Local energies for Rydberg atoms with blockade on an open chain of five sites

The bonds ⟨ij⟩ are 1–2, 2–3, 3–4, 4–5. Each atom is 0 or 1 (excited, at energy δ), and bonded atoms are never both excited. Each allowed flip has amplitude −g. Enclose the lowest eigenvalue E₀ for
  (a) g = 2; δ = −1
  (b) g = 1 on site 3 and 2 elsewhere; δ = 1 on site 3, 4 on sites 1, 5 and −4 elsewhere
  (c) g = 2; δ = 1

Bounds are rounded outwards (lower ones down, upper ones up). Percentages come from the rounded numbers as printed.

(a) No off-diagonal element is positive, so by Perron–Frobenius some ground state is nonnegative and has every symmetry. Up to the site permutation (1 5)(2 4), the amplitudes (with their weights) are ψ₁ on 00000 (1), ψ₂ on 10000 (2), ψ₃ on 01000 (2), ψ₄ on 00100 (1), ψ₅ on 10100 (2), ψ₆ on 10010 (2), ψ₇ on 10001 (1), ψ₈ on 01010 (1), ψ₉ on 10101 (1). The weight w counts the configurations that share an amplitude. H is symmetric for the squared norm Σ wψ², and ⟨H⟩ = Σ wψ(Hψ)/Σ wψ². On the amplitudes, H acts as
  (Hψ)₁ = −4ψ₂ − 4ψ₃ − 2ψ₄
  (Hψ)₂ = −2ψ₁ − ψ₂ − 2ψ₅ − 2ψ₆ − 2ψ₇
  (Hψ)₃ = −2ψ₁ − ψ₃ − 2ψ₆ − 2ψ₈
  (Hψ)₄ = −2ψ₁ − ψ₄ − 4ψ₅
  (Hψ)₅ = −2ψ₂ − 2ψ₄ − 2ψ₅ − 2ψ₉
  (Hψ)₆ = −2ψ₂ − 2ψ₃ − 2ψ₆
  (Hψ)₇ = −4ψ₂ − 2ψ₇ − 2ψ₉
  (Hψ)₈ = −4ψ₃ − 2ψ₈
  (Hψ)₉ = −4ψ₅ − 2ψ₇ − 3ψ₉
The row sums are −10, −9, −7, −7, −8, −6, −8, −6, −9, so E₀ ≥ −10 (Gershgorin).

For any positive ψ, the lowest level is a weighted average of the entry-by-entry ratios Hψ/ψ, as the overlap of ψ with that nonnegative ground state shows. So the least ratio is a lower bound (Barta), while ⟨H⟩ is an upper bound. ψ = (5, 5, 3, 5, 5, 3, 5, 2, 6) gives Hψ = (−42, −41, −23, −35, −42, −22, −42, −16, −48), with ratios of about −8.4, −8.2, −7.67, −7, −8.4, −7.33, −8.4, −8, −8. The least gives E₀ ≥ −42/5 = −8.4, and ⟨H⟩ = (−210 − 410 − 138 − 175 − 420 − 132 − 210 − 32 − 288)/(25 + 50 + 18 + 25 + 50 + 18 + 25 + 4 + 36) = −2015/251 ≤ −8.0278.

ψ = (15, 15, 9, 13, 15, 8, 16, 6, 18) gives Hψ = (−122, −123, −67, −103, −122, −64, −128, −48, −146), with ratios of about −8.13, −8.2, −7.44, −7.92, −8.13, −8, −8, −8, −8.11. The least gives E₀ ≥ −41/5 = −8.2, and ⟨H⟩ = (−1830 − 3690 − 1206 − 1339 − 3660 − 1024 − 2048 − 288 − 2628)/(225 + 450 + 162 + 169 + 450 + 128 + 256 + 36 + 324) ≤ −8.0513.

Hence −8.2 ≤ E₀ ≤ −8.0513, a gap of 2.9% of the trial energy's depth below the best unsymmetrized configuration (at −3). Numerically (uncertified) E₀ ≈ −8.0590, so the lower bound has 95% of the slack.

(b) Now
  (Hψ)₁ = −4ψ₂ − 4ψ₃ − ψ₄
  (Hψ)₂ = −2ψ₁ + 4ψ₂ − ψ₅ − 2ψ₆ − 2ψ₇
  (Hψ)₃ = −2ψ₁ − 4ψ₃ − 2ψ₆ − 2ψ₈
  (Hψ)₄ = −ψ₁ + ψ₄ − 4ψ₅
  (Hψ)₅ = −ψ₂ − 2ψ₄ + 5ψ₅ − 2ψ₉
  (Hψ)₆ = −2ψ₂ − 2ψ₃
  (Hψ)₇ = −4ψ₂ + 8ψ₇ − ψ₉
  (Hψ)₈ = −4ψ₃ − 8ψ₈
  (Hψ)₉ = −4ψ₅ − ψ₇ + 9ψ₉
The row sums are −9, −3, −10, −4, 0, −4, 3, −12, 4, so E₀ ≥ −12.

ψ = (2, 1, 3, 1, 1, 1, 1, 6, 1) gives Hψ = (−17, −5, −30, −5, 0, −8, 3, −60, 4), with ratios −8.5, −5, −10, −5, 0, −8, 3, −10, 4. The least gives E₀ ≥ −10, and ⟨H⟩ = (−34 − 10 − 180 − 5 − 16 + 3 − 360 + 4)/(4 + 2 + 18 + 1 + 2 + 2 + 1 + 36 + 1) = −598/67 ≤ −8.9253.

ψ = (16, 4, 34, 2, 1, 8, 1, 75, 1) gives Hψ = (−154, −35, −334, −18, −5, −76, −9, −736, 4), with ratios of about −9.625, −8.75, −9.82, −9, −5, −9.5, −9, −9.81, 4. The least gives E₀ ≥ −167/17 ≥ −9.8236, and ⟨H⟩ = (−2464 − 280 − 22712 − 36 − 10 − 1216 − 9 − 55200 + 4)/(256 + 32 + 2312 + 4 + 2 + 128 + 1 + 5625 + 1) ≤ −9.7982.

Hence −9.8236 ≤ E₀ ≤ −9.7982, a gap of 1.4% of the trial energy's depth below the best unsymmetrized configuration (at −8). Numerically E₀ ≈ −9.8013, so the lower bound has 88% of the slack.

(c) Now
  (Hψ)₁ = −4ψ₂ − 4ψ₃ − 2ψ₄
  (Hψ)₂ = −2ψ₁ + ψ₂ − 2ψ₅ − 2ψ₆ − 2ψ₇
  (Hψ)₃ = −2ψ₁ + ψ₃ − 2ψ₆ − 2ψ₈
  (Hψ)₄ = −2ψ₁ + ψ₄ − 4ψ₅
  (Hψ)₅ = −2ψ₂ − 2ψ₄ + 2ψ₅ − 2ψ₉
  (Hψ)₆ = −2ψ₂ − 2ψ₃ + 2ψ₆
  (Hψ)₇ = −4ψ₂ + 2ψ₇ − 2ψ₉
  (Hψ)₈ = −4ψ₃ + 2ψ₈
  (Hψ)₉ = −4ψ₅ − 2ψ₇ + 3ψ₉
The row sums are −10, −7, −5, −5, −4, −2, −4, −2, −3, so E₀ ≥ −10.

ψ = (6, 4, 3, 4, 3, 2, 3, 2, 2) gives Hψ = (−36, −24, −17, −20, −14, −10, −14, −8, −12), with ratios of about −6, −6, −5.67, −5, −4.67, −5, −4.67, −4, −6. The least gives E₀ ≥ −6, and ⟨H⟩ = (−216 − 192 − 102 − 80 − 84 − 40 − 42 − 16 − 24)/(36 + 32 + 18 + 16 + 18 + 8 + 9 + 4 + 4) = −796/145 ≤ −5.4896.

ψ = (20, 13, 10, 11, 8, 6, 9, 6, 6) gives Hψ = (−114, −73, −54, −61, −44, −34, −46, −28, −32), with ratios of about −5.7, −5.62, −5.4, −5.55, −5.5, −5.67, −5.11, −4.67, −5.33. The least gives E₀ ≥ −57/10 = −5.7, and ⟨H⟩ = (−2280 − 1898 − 1080 − 671 − 704 − 408 − 414 − 168 − 192)/(400 + 338 + 200 + 121 + 128 + 72 + 81 + 36 + 36) = −7815/1412 ≤ −5.5347.

Hence −5.7 ≤ E₀ ≤ −5.5347, a gap of 3.0% of the trial energy's depth below the best unsymmetrized configuration (at 0). Numerically E₀ ≈ −5.5416, so the lower bound has 96% of the slack.